Beyond T2 with three-electron density matrices: guanidine (CH₅N₃) with C–N3 at 1.5 Å, (6e, 6o)

The model geometry is C1, with these bond lengths in Å: C–N1 1.38; C–N2 1.39; C–N3 1.27; N1–H1 1.01; N1–H2 1.01; N2–H3 1.01; N2–H4 1.01; N3–H5 1.01. Angles: N2–C–N1 114°, N3–C–N1 119°, H1–N1–C 116°, H2–N1–C 112°, H3–N2–C 117°, H4–N2–C 116°, H5–N3–C 114°. Dihedrals: N2–C–N1–H1 32°, N3–C–N1–H1 −148°, H2–N1–C–N2 166°, H3–N2–C–N1 22°, H4–N2–C–N1 161°, H5–N3–C–N1 −175°. From there C–N3 is set to 1.5 Å, the pieces moving rigidly. H is the Coulomb Hamiltonian of 6 electrons in the 6 natural orbitals of a singlet CASSCF/6-31G solution, with 13 inner orbitals kept full. This finite model is defined by its integrals in double precision, and its lower bounds say nothing about the continuum.

Orbitals (main atomic weights):
1: σ(N2–H3); N2 2p 50%, H3 1s 35%
2: σ(C–N3); N3 2p 52%, C 2p 30%
3: π(C–N3); N3 2p 69%, C 2p 28%
4: π*(C–N3); C 2p 53%, N3 2p 31%
5: σ*(C–N3); N3 2p 39%, C 2p 25%, C 2s 21%
6: σ*(N2–H3); H3 1s 57%, N2 2p 26%

The determinant Φ with occupations |222000⟩ lies at −203.9762 hartree. E is H's lowest singlet eigenvalue, in millihartree (mEh) from there, and −E will be called the correlation energy. How much of the gap that the two-electron conditions leave do the four three-electron conditions close, and which of them matter?

Energy bounds are rounded outwards (lower ones down, upper ones up). The gaps and percentages that follow come from the printed numbers.

⟨H⟩ is linear in the one- and two-electron density matrices (the moments), so its minimum under conditions that every state obeys is a lower bound, here certified in interval arithmetic. The minimizing moments are called the optimum. With annihilators a, occupations n = a†a and their total N, ⟨B†B⟩ ≥ 0 for any linear combination B of monomials aa (D), a†a† (Q) or a†a (G). For aaa (T1) or a†aa (T2), the three-electron terms cancel in ⟨B†B + BB†⟩ ≥ 0. The moments are spin-invariant, and obey the sum rules ⟨X(N − 6)⟩ = ⟨XS_z⟩ = 0 for X = 1 or a†a.

Full CI (175 singlet functions) gives a state Ψ with the leading weights |222000⟩ 0.931, |220200⟩ 0.030, |211110⟩ 0.019, |202020⟩ 0.0083, |022002⟩ 0.0075, |200220⟩ 0.0011. Ψ proves E ≤ −97.8378 and is numerically exact, so a lower bound's gap to that is its own slack. With two-electron moments alone:
conditions | E ≥ | gap | gap over −E | seconds
DQG | −101.07 | 3.2322 | 3.3% | 0.3
DQG+T1 | −99.247 | 1.4092 | 1.4% | 0.7
DQG+T1+T2 | −98.161 | 0.3232 | 0.33% | 3.2

T1 and T2 each ask only that a sum of two squares be positive. With three-electron moments as further unknowns, each square can be held positive alone: ⟨B†B⟩ ≥ 0 for B of type aaa (D3) and a†a†a† (Q3), which add up to T1, and a†aa (E3) and a†a†a (F3), which add up to T2. The sum rules, now also with X = a†a†aa, tie the 20 electron triples to the 15 pairs. The unknowns grow from 372 to 3,067, and the new conditions are matrices of these sizes.
operators | size
D3, Q3, spin 1/2 | 70
D3, Q3, spin 3/2 | 20
E3, F3, spin 1/2 | 216
E3, F3, spin 3/2 | 90

Each line below adds some of them to DQG+T1+T2. An eigenvalue is the least value of a condition's mean square over B with coefficients of norm 1, and the last column has those below −10⁻⁵ of the conditions left out, at the optimum found. That optimum is uncertified. Its three-electron moments do not enter ⟨H⟩ and need not be unique, so one violated inequality can sometimes be mended at no cost, even where the whole condition cannot.
added | E ≥ | gap over −E | share of the DQG+T1+T2 gap closed | seconds | eigenvalues
D3 and Q3 | −98.161 | 0.33% | 0% | 48 | E3 −0.0025, F3 −0.0027
E3 | −97.8404 | 0.0027% | 99.2% | 52 | Q3 −0.00007, F3 −0.00011
F3 | −97.8401 | 0.0024% | 99.3% | 49 | D3 −0.00005, E3 −0.00008
E3 and F3 | −97.8384 | 0.00061% | 99.8% | 46 | –
all four | −97.8384 | 0.00061% | 99.8% | 56 | –

With D3 and Q3, the optimum violates F3, for example on orbitals 2 [σ(C–N3)], 3 [π(C–N3)], 4 [π*(C–N3)] and 5 [σ*(C–N3)]. Take B₁ = a†₄↑a†₅↓a₂↓, B₂ = a†₄↑a†₅↑a₂↑ and B₃ = a†₃↓a†₄↑a₄↓.
rounded mean of | Ψ | optimum
B₁†B₁ = n₂↓(1−n₄↑)(1−n₅↓) = n₂↓ − n₂↓n₄↑ − n₂↓n₅↓ + n₂↓n₄↑n₅↓ | 0.94568 | 0.94513
B₂†B₂ = n₂↑(1−n₄↑)(1−n₅↑) | 0.94173 | 0.94112
B₃†B₃ = (1−n₃↓)(1−n₄↑)n₄↓ | 0.00872 | 0.00865
B₁†B₂ = −(1−n₄↑)a†₂↓a†₅↑a₅↓a₂↑ | 0.00387 | 0.00355
B₁†B₃ = (1−n₄↑)a†₂↓a†₃↓a₅↓a₄↓ | −0.04712 | −0.04793
B₂†B₃ = (1−n₄↑)a†₂↑a†₃↓a₅↑a₄↓ | −0.07683 | −0.07790
For B = B₁ + 2B₂ + 23B₃, the last column gives ⟨B†B⟩ = 0.94513 + 4×0.94112 + 529×0.00865 + 4×0.00355 − 46×0.04793 − 92×0.07790 = −0.07192, against 0.10508 in Ψ. T2 lets this pass, because the optimum's ⟨BB†⟩ is about 4.4, which makes up for it. Imposing this 3×3 block alone gains next to nothing.

The optima can be compared with Ψ. In this selection, n with no arrow counts both spins, and S is an orbital's spin.
rounded mean of | Ψ | all four | DQG+T1+T2 | DQG
n₁ | 1.983 | 1.983 | 1.983 | 1.982
n₂ | 1.960 | 1.960 | 1.959 | 1.956
n₃ | 1.916 | 1.916 | 1.917 | 1.909
n₄ | 0.083 | 0.083 | 0.083 | 0.091
n₅ | 0.040 | 0.040 | 0.041 | 0.044
n₆ | 0.017 | 0.017 | 0.017 | 0.018
a†₄↑a†₄↓a₃↓a₃↑ | −0.171 | −0.171 | −0.170 | −0.176
a†₅↑a†₅↓a₂↓a₂↑ | −0.095 | −0.095 | −0.097 | −0.099
a†₆↑a†₆↓a₁↓a₁↑ | −0.089 | −0.089 | −0.089 | −0.090
S₂·S₅ | −0.012 | −0.012 | −0.012 | −0.013
S₃·S₄ | −0.012 | −0.012 | −0.011 | −0.010

So −97.8384 ≤ E ≤ −97.8378. The three-electron conditions divide the gap by about 0.3232/0.0006 = 539, for 18 times the run time.